Sums of squares for the gap of an AKLT chain with uniaxial anisotropy

On an infinite chain with the spin-1 states |+⟩, |0⟩, |−⟩, Ω has amplitudes ⋯A(s₁)A(s₂)⋯, where
A(+) = [[0,9], [0,0]]
A(0) = [[1,0], [0,−1]]
A(−) = [[0,0], [−1,0]]
In H = Σhᵢ, each h projects 2 adjacent sites on the kernel of their density matrix in Ω. Bound the bulk gap Δ.

All bounds are rounded outwards (lower ones down, upper ones up). The percentage width comes from the printed bounds, as does the factor after “at least”, which is rounded down.

The entries of A(s₁)A(s₂) give the 2-site states that occur in Ω:
(1,1): −9|+−⟩ + |00⟩
(1,2): −9|+0⟩ + 9|0+⟩
(2,1): |0−⟩ − |−0⟩
(2,2): |00⟩ − 9|−+⟩
They span 4 of 9 dimensions. Products of length 2 span all 2×2 matrices and 3 sites have exactly 4 zero-energy states. So on any longer stretch those differ only by their end indices, and Ω is the infinite chain's only one. The range of h, split into the parts P that it does not mix, is the orthogonal complement, spanned by these orthogonal vectors (squared norms in brackets):
P₁: φ₁ = |++⟩ (1)
P₂: φ₂ = |−−⟩ (1)
P₃: φ₃ = |+0⟩ + |0+⟩ (2)
P₄: φ₄ = |+−⟩ + 9|00⟩ + |−+⟩ (83)
P₅: φ₅ = |0−⟩ + |−0⟩ (2)

The transfer map E(X) = ΣA(s)XA(s)ᵀ is [[1,81], [1,1]] on X₁₁,X₂₂ and −1 on X₁₂ (likewise transposed). From (x + 8)(x + 1)²(x − 10) = 0 its top eigenvalue is λ = 10, with left eigenvector L = diag(1, 9) and right R = diag(9, 1). The next in modulus is −8, so the correlation length is 4.48.

Upper bound. Superpose, with phases zˣ = e^(ikx), the states in which site x has B in place of A, where B(+) = 0, B(0) = e₂₂, B(−) = e₂₁ in matrix units eᵢⱼ. A term of H feels only the copies with B under it, and each φ with N ≠ 0 contributes:
φ | N = ⟨φ|BA + zAB⟩ | tr(N†LNR)/‖φ‖²
φ₃ | 9ze₁₂ | 81/2
φ₄ | 9ze₁₁ − 9ze₂₂ | 1458/83
φ₅ | −ze₂₁ | 81/2
The sum 8181/83, over λ²tr(LR) = 1800, is the energy per site: 909/16600 at k = π. Less their component −1/2 along Ω, copies 0,1,2,3 sites apart overlap by 1/4, −1/5, 4/25, −16/125, and the Fourier sum of all overlaps is the squared norm per site, 9/4. So Δ ≤ 0.0244. The single mode Σₓe^(ikx)(Oₓ − ⟨O⟩)Ω with O = Sᶻ and k = π gives 0.0244. Optimizing B on 1, 2, 3, 4, 5 sites (8, 24, 72, 216, 648 parameters, 2 s) gives Δ ≤ 101/4150, 0.024310, 0.024309, 0.024309, 0.024309 at k = π.

A short certificate, checked exactly, is M = 0.5{h₁,h₂} + 0.5{h₂,h₃} + {h₁,h₃} + ΣᵢΣ_P aᵢ(P) Pᵢ ≥ 0, where h = ΣP:
P | a₁, a₂, a₃ | 1 − Σa
P₁, P₂ | 0.2, 0.5, 0.28 | 0.02
P₃, P₅ | 0.25, 0.49, 0.24 | 0.02
P₄ | 0.25, 0.5, 0.23 | 0.02
The anticommutators have total weight 1 at each distance up to 2, as in H², and farther terms commute and have products ≥ 0. So the translates of M add up to at most H² − 0.02H, and Δ ≥ 0.02.

Lower bounds. Let εₘ be the least nonzero level of m consecutive terms with open ends. Terms more than 1 apart commute, so their products are ≥ 0, and ‖h‖ ≤ 1. Squaring the block and adding its translates, as Knabe did, then gives Δ ≥ (mεₘ − 1)/(m − 1), which no length below makes positive. Gosset and Mozgunov's weights j(m + 1 − j) on the terms give (28/27)(ε₆ − 3/28) at m = 6. More flexibly, a semidefinite program makes Σᵢⱼhᵢhⱼ/(m − |i − j|) − γΣhᵢ/m + Y⊗1 − 1⊗Y ≥ 0 on the block, where Y acts on the excited states of m − 1 terms, within each class of strings that they connect. Over all translates Y cancels and only distant products are missing, so H² ≥ γH and Δ ≥ γ.
m | largest matrix | εₘ ≥ | Gosset–Mozgunov | unknowns in Y | γ | seconds
2 | 7 | 1/2 | none | 5 | none | 0.01
3 | 19 | 0.3063 | 7/800 | 59 | 0.0230 | 0.06
4 | 51 | 0.2088 | 0.0104 | 525 | 0.024226 | 0.3
5 | 141 | 0.1540 | 0.0121 | 4407 | 0.024250 | 17
6 | 393 | 0.1202 | 0.0135 | – | not run | 0.3

What mattered at m = 4. Each version of that inequality is limited by a worst block state (uncertified), whose products at distance 0, 1, … add up to about the best γ, in units of its energy. With Y = 0 it has 14, 36, 36, 14% of its energy on successive terms (averaged over degenerate states), whereas Y forces equal shares.
version | % of its energy in the leading parts of h | products by distance | γ
Y = 0 | P₄: 41, P₃: 29, P₅: 29, the rest: 1 | 1.000, −1.056, 0.003, ≈0 | none
no products beyond distance 1 | P₄: 40, P₃: 29, P₅: 29, P₁: 1, the rest: 1 | 1.0000, −0.9809 | 0.0191
full | P₄: 38, P₃: 31, P₅: 31, the rest: <1 | 1.0000, −0.9781, 0.0023, ≈0 | 0.024226
The best trial state puts <1, <1, 41, 18, 41% of its energy in P₁, P₂, P₃, P₄, P₅.

So 0.024250 ≤ Δ ≤ 0.024309, a width of 0.24% of the upper bound. The level ε₆ exceeds Δ by a factor of at least 4.9. A ring of 9 sites has gap 0.0830 (uncertified), but these bounds are for the infinite chain.